Weighted clusters for the transverse-field Ising ferromagnet on a bond-depleted simple cubic lattice, J = (−0.8, −0.5, −1, −0.5), h = 1.5

Spins 1/2 with Pauli matrices X, Y, Z sit on an infinite simple cubic lattice with 1/3 of its bonds removed. Its 3D cell has six sites (A, B1, B2, C1, C2, D), and B1(−1,0,0) is B1 shifted by (−1,0,0) cells. Each cell's twelve bonds form four symmetry classes:
class 1, J₁ = −0.8: A–B1, A–B1(−1,0,0), A–B2, A–B2(−1,0,0) (making one-dimensional strands)
class 2, J₂ = −0.5: C1–C2, C1–C2(−1,0,0) (making chains)
class 3, J₃ = −1: B1–C1, B1–C1(0,1,0), B2–C2(0,0,−1), B2–C2(0,1,−1) (making chains)
class 4, J₄ = −0.5: A–D, A–D(0,−1,0) (making chains)
H = Σ J ZᵢZⱼ − h Σ Xᵢ counts each bond once, with h = 1.5. Bound the ground-state energy per site, e.

Bounds are rounded outwards (lower ones down, upper ones up). Gaps and percentages come from the printed numbers.

Let z₁, z₂, z₃, z₄ be the means of ⟨ZZ⟩ over each class and x(A), x(B), x(C), x(D) those of ⟨X⟩ over each letter's sites. Then e = −(8/15)z₁ − (1/6)z₂ − (2/3)z₃ − (1/6)z₄ − 0.25 x(A) − 0.5 x(B) − 0.5 x(C) − 0.25 x(D). A site's X term anticommutes with its half of its bonds, of norm 2.1 at an A site, 1.8 at a B site, 1.5 at a C site and 0.5 at a D site. Their squares add, so e ≥ −(1/6)√(1.5² + 2.1²) − (1/3)√(1.5² + 1.8²) − (1/3)√(1.5² + 1.5²) − (1/6)√(1.5² + 0.5²) ≥ −2.1818.

Any state bounds e from above. These repeat a unit along the given cell vectors, perhaps with commuting or disjoint gates on top, so that interval arithmetic can evaluate them on the infinite lattice.
optimized unit | repeated by | e ≤
six unentangled spins | (1,0,0) (0,1,0) (0,0,1) | −1.9456
six spins with 12 commuting gates exp(−iθSᶻSᶻ), one a bond, in local axes | (1,0,0) (0,1,0) (0,0,1) | −1.9513
one 16-site and two 1-site clusters | (2,0,−1) (1,−1,0) (0,1,1) | −1.9490
one 16-site and two 1-site clusters joined by three 4-site and two 2-site gates | (1,0,0) (0,3,0) (0,0,1) | −1.9506

For Anderson's cluster bound, spread one cell's total couplings, −3.2 for z₁, −1 for z₂, −4 for z₃, −1 for z₄, −1.5 for x(A), −3 for x(B), −3 for x(C) and −1.5 for x(D), over the matching terms in a cluster, to make an operator W. Averaged over its symmetry copies, ⟨W⟩ = 6e in the ground state, so e ≥ λ/6 for its lowest eigenvalue λ. The weights can be tuned, and other terms added with weights that cancel over equivalent places, since neither changes that average. These are four of 28 clusters tried with tuned weights, each the best trade-off of bound and simplicity in its size range, except III, picked as a weaker contrast:
I, a hexagon with three of its 14 neighbours: A, B1, C1, B1(0,−1,0), A(0,−1,0), D(0,−1,0), C2(−1,0,0), A(1,0,0), A(1,−1,0)
II, C1 with its four neighbours and six further sites: C1, B1, B1(0,−1,0), C2, C2(−1,0,0), A, A(1,0,0), A(0,−1,0), A(1,−1,0), D(0,−1,0), D(1,−1,0)
III, a hexagon with five of its 14 neighbours: A, B1, C1, C2(−1,0,0), C1(−1,0,0), B1(−1,0,0), A(1,0,0), A(−1,0,0), B2, B2(−1,0,0), D
IV, a class-3 bond with its six neighbours and four further sites: B1, C1, B1(0,−1,0), C1(0,1,0), A, A(1,0,0), B2, C2, C2(−1,0,0), B1(0,1,0), D(0,−1,0), D(1,−1,0)

The table has certified lower bounds on e, with the number of free weights in brackets. The gap is from a row's best bound to the best trial state's energy, relative to that energy's magnitude, 1.9513.
cluster | sites | bonds by class | equal weights | tuned weights | added pair terms | added three-site terms | gap | seconds
I | 9 | 4+1+2+2 | −2.0099 | −1.9620 (3) | −1.9614 (14) | −1.9614 (69) | 0.52% | 0.9
II | 11 | 4+2+2+4 | −2.0527 | −1.9589 (1) | none free | none free | 0.39% | 0.7
III | 11 | 8+2+2+1 | −2.0279 | −1.9683 (6) | −1.9659 (24) | not run | 0.75% | 2
IV | 12 | 4+2+4+2 | −2.0358 | −1.9569 (9) | −1.9555 (44) | not run | 0.22% | 8
On IV, tuned weights close 93% of the gap from −2.0358 and added pair terms 1.7%. The 9 sites of I beat the 11 of III by 0.0045.

Number the sites of I from 1 to 9. Each row's terms share its weight evenly.
for | terms | equal weight | mean in a ground state of that W | tuned weight
z₁ | 1–2, 4–5 | −1.6 | 0.803 | −1.8
z₁ | 2–8, 4–9 | −1.6 | 0.773 | −1.4
z₂ | 3–7 | −1 | 0.492 | −1
z₃ | 2–3, 3–4 | −4 | 0.826 | −4
z₄ | 1–6, 5–6 | −1 | 0.484 | −1
x(A) | 1, 5 | −0.75 | 0.444 | −0.9
x(A) | 8, 9 | −0.75 | 0.525 | −0.6
x(B) | 2, 4 | −3 | 0.454 | −3
x(C) | 3 | −1.5 | 0.396 | −2.5
x(C) | 7 | −1.5 | 0.859 | −0.5
x(D) | 6 | −1.5 | 0.858 | −1.5
Equal weights let x(C) be 0.396 on site 3 but 0.859 on the equivalent site 7. Tuning gives these two terms the weights −2.5 and −0.50, and both means become 0.535 in a mixture of the tuned W's lowest states. With these rounded weights, interval Cholesky factorization proves W ≥ −11.7736, so e ≥ −1.9623. The table's −1.9620 comes from a separate certificate, with the weights tuned to seven decimals.

The best lower bound is the table's entry for IV with added pair terms, whose certificate isn't printed. So −1.9555 ≤ e ≤ −1.9513, which is 0.0057 to 0.0099 below the unentangled state's −1.9456. Quantum Monte Carlo on 1152 sites at temperature 1/10 gives an uncertified −1.9516 ± 0.0005.
uncertified mean | optimum of cluster IV | best trial state | difference × coefficient in e
z₁ | 0.7981 | 0.8151 | −0.0091
z₂ | 0.7381 | 0.7483 | −0.0017
z₃ | 0.7706 | 0.7822 | −0.0077
z₄ | 0.4817 | 0.4775 | 0.0007
x(A) | 0.4451 | 0.4195 | 0.0064
x(B) | 0.4554 | 0.4402 | 0.0076
x(C) | 0.5165 | 0.5031 | 0.0067
x(D) | 0.8621 | 0.8571 | 0.0013
The last column adds up to 0.0042, which is cluster IV's gap.

Retuning cluster II, without added terms, at other values of h gives these bounds, beside some of its uncertified means:
h | e ≥ | x(A) | x(B) | x(C) | x(D)
0 | −1.5334 | 0.00 | 0.00 | 0.00 | 0.00
0.5 | −1.5838 | 0.12 | 0.14 | 0.17 | 0.45
1 | −1.7279 | 0.27 | 0.29 | 0.34 | 0.72
2 | −2.2875 | 0.74 | 0.70 | 0.74 | 0.94
2.5 | −2.7036 | 0.90 | 0.85 | 0.87 | 0.98
3.5 | −3.6340 | 0.97 | 0.94 | 0.95 | 0.99
Used as a trial state at another h, the original ground state has energy e + (−(1/6)x(A) − (1/3)x(B) − (1/3)x(C) − (1/6)x(D))(h − 1.5), which can't be below that row's bound. Since e ≤ −1.9513, h = 2 gives (1/6)x(A) + (1/3)x(B) + (1/3)x(C) + (1/6)x(D) ≤ (−2.2875 + 1.9513)/(−0.5) ≤ 0.673 and h = 1 gives (1/6)x(A) + (1/3)x(B) + (1/3)x(C) + (1/6)x(D) ≥ (−1.7279 + 1.9513)/0.5 ≥ 0.446.